The first electron miniband of a CdZnSe/ZnSe superlattice with ten layers in 29.5 nm

At zero in-plane momentum, an electron's envelope u(z) has H = −(d/dz) p (d/dz) + V, with p = (38.1/m) meV nm² for a relative mass m. These model layers repeat without end:

layer | material | d (nm) | V (meV) | m
1 | ZnSe | 1 | 250 | 0.16
2 | Cd0.3Zn0.7Se | 5 | 0 | 0.14
3 | ZnSe | 2 | 250 | 0.16
4 | Cd0.3Zn0.7Se | 4 | 0 | 0.14
5 | ZnSe | 1.5 | 250 | 0.16
6 | Cd0.3Zn0.7Se | 4 | 0 | 0.14
7 | ZnSe | 2 | 250 | 0.16
8 | Cd0.3Zn0.7Se | 5 | 0 | 0.14
9 | ZnSe | 2 | 250 | 0.16
10 | Cd0.3Zn0.7Se | 3 | 0 | 0.14

Enclose miniband 1 for all Bloch vectors, in meV.

All bounds are rounded outwards (lower ones down, upper ones up). Widths, gaps and percentages come from the printed bounds.

A free (Neumann) cut lets u jump, so it can only lower the levels. A hard (Dirichlet) one forces u = 0, and can only raise them. Neither leaves any dependence on the Bloch vector. Cutting all ten interfaces leaves boxes with levels V + p(jπ/d)², from j = 0 if free and j = 1 if hard. Here p ≈ 238.125, 272.14, 238.125, 272.14, 238.125, 272.14, 238.125, 272.14, 238.125, 272.14 and pπ²/d² ≈ 2350, 107.4, 587.5, 167.9, 1045, 167.9, 587.5, 107.4, 587.5, 298.4. Rounded outwards, the free levels start 0, 0 and the hard ones 108, 108.

Cutting through the middles of layers 1, 3, 5, 7 and 9 leaves five wells.

between layers | lowest free levels ≥ | lowest hard levels ≤
1 and 3 | 36.12, 153.82 | 65.84
3 and 5 | 51.96 | 86.21
5 and 7 | 51.96 | 86.21
7 and 9 | 42.44 | 59.42, 237.00
9 and 1 | 62.98 | 139.51

Sorted, these put miniband 1 in [36.12, 59.42] and miniband 2 above 42.44, which doesn't separate them.

Each level is certified by a count. A layer's solution with end values u and w gives ⟨H − E⟩ = a(u² + w²) − 2buw, where q = √(|E − V|/p), a = pq cot qd and b = pq/sin qd (hyperbolic if E < V). Adding these forms gives an exact Schur complement, a cyclic matrix in which neighbouring interfaces couple by −b (the last by +b if u is antiperiodic). So the levels below E number Σ ⌊qd/π⌋, over layers with E > V, plus that matrix's negative pivots (Wittrick–Williams).

By Floquet theory the bottom of miniband 1 is the first periodic level. At E = 43.91, with p and q unrounded in the later columns:

layer | E − V | q | qd | a | b
1 | −206.09 | 0.9303 | 0.930 | 303.159 | 206.954
2 | 43.91 | 0.4017 | 2.008 | −51.146 | 120.688
3 | −206.09 | 0.9303 | 1.861 | 232.519 | 70.640
4 | 43.91 | 0.4017 | 1.607 | −3.930 | 109.386
5 | −206.09 | 0.9303 | 1.395 | 250.495 | 116.929
6 | 43.91 | 0.4017 | 1.607 | −3.930 | 109.386
7 | −206.09 | 0.9303 | 1.861 | 232.519 | 70.640
8 | 43.91 | 0.4017 | 2.008 | −51.146 | 120.688
9 | −206.09 | 0.9303 | 1.861 | 232.519 | 70.640
10 | 43.91 | 0.4017 | 1.205 | 41.865 | 117.058

From the interface before layer 1, the diagonal is 345.024, 252.013, 181.373, 228.589, 246.565, 246.565, 228.589, 181.373, 181.373, 274.384 and the corner entry −117.058. These rounded entries have pivots 345, 128, 67.5, 155, 169, 166, 156, 149, 83.9, 0.83, of the same signs as the exact ones, so the count is 0 + 0 = 0 and the bottom is above 43.91.

The top of miniband 1 is the first antiperiodic level. At E = 44.27:

layer | E − V | q | qd | a | b
1 | −205.73 | 0.9295 | 0.929 | 303.051 | 207.004
2 | 44.27 | 0.4033 | 2.017 | −52.458 | 121.654
3 | −205.73 | 0.9295 | 1.859 | 232.353 | 70.698
4 | 44.27 | 0.4033 | 1.613 | −4.669 | 109.862
5 | −205.73 | 0.9295 | 1.394 | 250.351 | 116.988
6 | 44.27 | 0.4033 | 1.613 | −4.669 | 109.862
7 | −205.73 | 0.9295 | 1.859 | 232.353 | 70.698
8 | 44.27 | 0.4033 | 2.017 | −52.458 | 121.654
9 | −205.73 | 0.9295 | 1.859 | 232.353 | 70.698
10 | 44.27 | 0.4033 | 1.210 | 41.417 | 117.317

From the interface before layer 1, the diagonal is 344.468, 250.593, 179.895, 227.684, 245.682, 245.682, 227.684, 179.895, 179.895, 273.770 and the corner entry 117.317. These rounded entries have pivots 344, 126, 62.6, 148, 164, 162, 153, 147, 79.4, −0.83, of the same signs as the exact ones, so the count is 0 + 1 = 1 and the top is below 44.27.

Bisecting on the same count gives the levels for each choice of cut:

cut at | bottom ≥ | top ≤ | excess over the last row's width | time
every interface | 0 | 108 | 3.1×10⁴% | –
every barrier | 36.12 | 59.42 | 6693% | 0.2 s
middle of layer 1 only | 38.53 | 48.12 | 2696% | 92 ms on average
middle of layer 2 only | 41.54 | 47.95 | 1769% | –
middle of layer 3 only | 41.93 | 46.80 | 1320% | –
middle of layer 4 only | 43.60 | 44.83 | 259% | –
middle of layer 5 only | 43.830 | 44.388 | 63% | –
middle of layer 6 only | 43.914 | 44.266 | 2.6% | –
middle of layer 7 only | 43.614 | 44.331 | 109% | –
middle of layer 8 only | 43.781 | 44.525 | 117% | –
middle of layer 9 only | 43.89 | 44.99 | 221% | –
middle of layer 10 only | 41.28 | 47.73 | 1780% | –
no cut | 43.919 | 44.262 | – | 76 ms

The free cut in layer 1 loses about 5.4 at the bottom. Adding γu² just after it and subtracting γu² just before it changes nothing in the uncut crystal, but makes the bound 41.749 at γ = 38, 43.917 at γ = 76 and 8.042 at γ = 150 meV nm. These γ are chosen from the uncut crystal's edge state, as about half, once and twice its p(du/dz)/u ≈ 75.7 there.

With no cut, the bottom is also at most 43.920 and the top at least 44.261, so the width lies in [0.341, 0.343]. Miniband 2 starts in [48.180, 48.181], so the gap above lies in [3.918, 3.920].